Counting the levels of the field of a Gaussian charge

In the continuum in three dimensions, H = −½∇² + V(r) in atomic units, with V(r) = −erf(0.02r)/r. For E = −0.007, −0.01 and −0.014, limit the number N(ℓ) of levels below E with angular momentum ℓ, and the total Σ(2ℓ + 1)N(ℓ).

Limits and their constants are rounded outwards to the digits shown (lower ones down, upper ones up), before being turned into whole counts. The tables' limits and the percentages come from the printed numbers.

In t = ln r, N(ℓ) counts the levels of −d²/dt² − q below −λ², where λ = ℓ + ½ and q = r²(E − V)/0.5. At E = −0.007, q = 2r erf(0.02r) − 0.014r², which peaks at r ≈ 80 and vanishes at 143. As q ≤ 66.62 ≤ 8.5², only ℓ ≤ 7 can count (Hardy). Each nodal interval needs its own share of ∫q₊^p dt, where q₊ = max(q, 0) (Bargmann for p = 1, otherwise Glaser–Martin–Grosse–Thirring):
∫q₊ dt ≈ 86.439, times 1/2, gives N ≤ 43.22/λ
∫q₊² dt ≈ 4027.6, times 3/16, gives N ≤ 755.2/λ³
∫q₊⁴ dt ≈ 1.2658×10⁷, times 945/8192, gives N ≤ 1461000/λ⁷
Solvable wells in t, with y ∝ r^b, give both limits. Morse's c + A(2y − y²) has ⌈(√A − √(λ² − c))/|b| − ½⌉ levels. Pöschl and Teller's c + Ay/(1 + y)² has ⌈(√(A + b²/4) − 2√(λ² − c))/b − ½⌉ levels. A negative count means none. Interval arithmetic proves:
(a) Aimed at ℓ = 5, y = r/80 allows q ≥ −53.86 + 120(2y − y²), so N ≥ ⌈10.454 − √(λ² + 53.86)⌉.
(b) Aimed at ℓ = 0, y = (r/89)^(3/2) allows q ≥ −1.17 + 57(2y − y²), so N ≥ ⌈4.533 − 2√(λ² + 1.17)/3⌉.
(c) Aimed at ℓ = 5, y = (r/76)³ allows q ≤ 12.21 + 224y/(1 + y)², so N ≤ ⌈4.514 − 2√(λ² − 12.21)/3⌉ for λ² > 12.21.
(d) Aimed at ℓ = 0, y = (r/62)^(5/2) allows q ≤ 0.17 + 332y/(1 + y)², so N ≤ ⌈6.806 − 4√(λ² − 0.17)/5⌉.
The table has the three integral limits that depend on λ, which are to be rounded down, and the lettered ones, which are to be rounded up. Then come the range that all the limits prove, and the true N from a validated node count.
ℓ | p=1 | p=2 | p=4 | (a) | (b) | (c) | (d) | proved | N
0 | 86.5 | 6050 | 188000000 | 3.09 | 3.73 | none | 6.58 | 4–7 | 5
1 | 28.9 | 224 | 85600 | 2.96 | 3.30 | none | 5.66 | 4–6 | 4
2 | 17.3 | 48.4 | 2400 | 2.70 | 2.71 | none | 4.84 | 3–5 | 4
3 | 12.4 | 17.7 | 228 | 2.32 | 2.09 | 4.39 | 4.03 | 3–5 | 3
4 | 9.61 | 8.29 | 39.1 | 1.84 | 1.44 | 2.63 | 3.23 | 2–3 | 2
5 | 7.86 | 4.54 | 9.60 | 1.28 | 0.79 | 1.69 | 2.42 | 2 | 2
6 | 6.65 | 2.75 | 2.99 | 0.65 | 0.14 | 0.87 | 1.62 | 1 | 1
7 | 5.77 | 1.80 | 1.10 | −0.04 | −0.52 | 0.09 | 0.82 | 0–1 | 0
The total, 111, is bracketed by 4 + 12 + 15 + 21 + 18 + 22 + 13 = 105 and 7 + 18 + 25 + 35 + 27 + 22 + 13 + 15 = 162. For ℓ ≤ 7, Bargmann alone allows 650, and all the integrals 496. Numerically, as λ rises from ½, N drops at λ ≈ 0.95, 2.77, 4.46, 6.02 and 7.48. These have Σλ ≈ 21.68 and Σλ³ ≈ 747.5, which are 50% and 99% of their Lieb–Thirring limits, 43.22 and 755.2.

At E = −0.01, q = 2r erf(0.02r) − 0.02r², which peaks at r ≈ 61 and vanishes at 99.5. As q ≤ 37.28 ≤ 6.5², only ℓ ≤ 5 can count. The integrals are about 43.681, 1117.8 and 1085800, so N ≤ 21.85/λ, 209.6/λ³ and 125300/λ⁷.
(a) Aimed at ℓ = 4, y = (r/61)^(5/4) allows q ≥ −19.23 + 56(2y − y²), so N ≥ ⌈5.486 − 4√(λ² + 19.23)/5⌉.
(b) Aimed at ℓ = 0, y = (r/61)² allows q ≥ 37(2y − y²), so N ≥ ⌈2.541 − λ/2⌉.
(c) Aimed at ℓ = 4, y = (r/58)⁴ allows q ≤ 11.83 + 108y/(1 + y)², so N ≤ ⌈2.1458 − √(λ² − 11.83)/2⌉ for λ² > 11.83.
(d) Aimed at ℓ = 0, y = (r/51)^(5/2) allows q ≤ 0.14 + 164y/(1 + y)², so N ≤ ⌈4.647 − 4√(λ² − 0.14)/5⌉.
ℓ | p=1 | p=2 | p=4 | (a) | (b) | (c) | (d) | proved | N
0 | 43.7 | 1680 | 16100000 | 1.95 | 2.29 | none | 4.39 | 3–5 | 3
1 | 14.6 | 62.2 | 7340 | 1.77 | 1.79 | none | 3.49 | 2–4 | 3
2 | 8.74 | 13.5 | 206 | 1.44 | 1.29 | none | 2.67 | 2–3 | 2
3 | 6.25 | 4.89 | 19.5 | 0.99 | 0.79 | 1.83 | 1.87 | 1–2 | 2
4 | 4.86 | 2.31 | 3.36 | 0.45 | 0.29 | 0.70 | 1.06 | 1 | 1
5 | 3.98 | 1.26 | 0.83 | −0.15 | −0.21 | −0.0001 | 0.26 | 0 | 0
The total, 45, is bracketed by 3 + 6 + 10 + 7 + 9 = 35 and 5 + 12 + 15 + 14 + 9 = 55.

At E = −0.014, q = 2r erf(0.02r) − 0.028r², which peaks at r ≈ 45 and vanishes at 67.4. As q ≤ 15.03 ≤ 4.5², only ℓ ≤ 3 can count. The integrals are about 16.3201, 166.09 and 25986, so N ≤ 8.161/λ, 31.15/λ³ and 2998/λ⁷.
(a) Aimed at ℓ = 0, y = (r/45)² allows q ≥ 15(2y − y²), so N ≥ ⌈1.436 − λ/2⌉.
(b) Aimed at ℓ = 2, y = (r/41)⁴ allows q ≤ 3.32 + 52y/(1 + y)², so N ≤ ⌈1.371 − √(λ² − 3.32)/2⌉ for λ² > 3.32.
(c) Aimed at ℓ = 0, y = (r/34)³ allows q ≤ 0.18 + 80y/(1 + y)², so N ≤ ⌈2.524 − 2√(λ² − 0.18)/3⌉.
ℓ | p=1 | p=2 | p=4 | (a) | (b) | (c) | proved | N
0 | 16.4 | 250 | 384000 | 1.18 | none | 2.35 | 2–3 | 2
1 | 5.45 | 9.23 | 176 | 0.68 | none | 1.57 | 1–2 | 1
2 | 3.27 | 1.994 | 4.92 | 0.18 | 0.52 | 0.89 | 1 | 1
3 | 2.34 | 0.73 | 0.47 | −0.32 | −0.12 | 0.21 | 0 | 0
The total, 10, is bracketed by 2 + 3 + 5 = 10 and 3 + 6 + 5 = 14.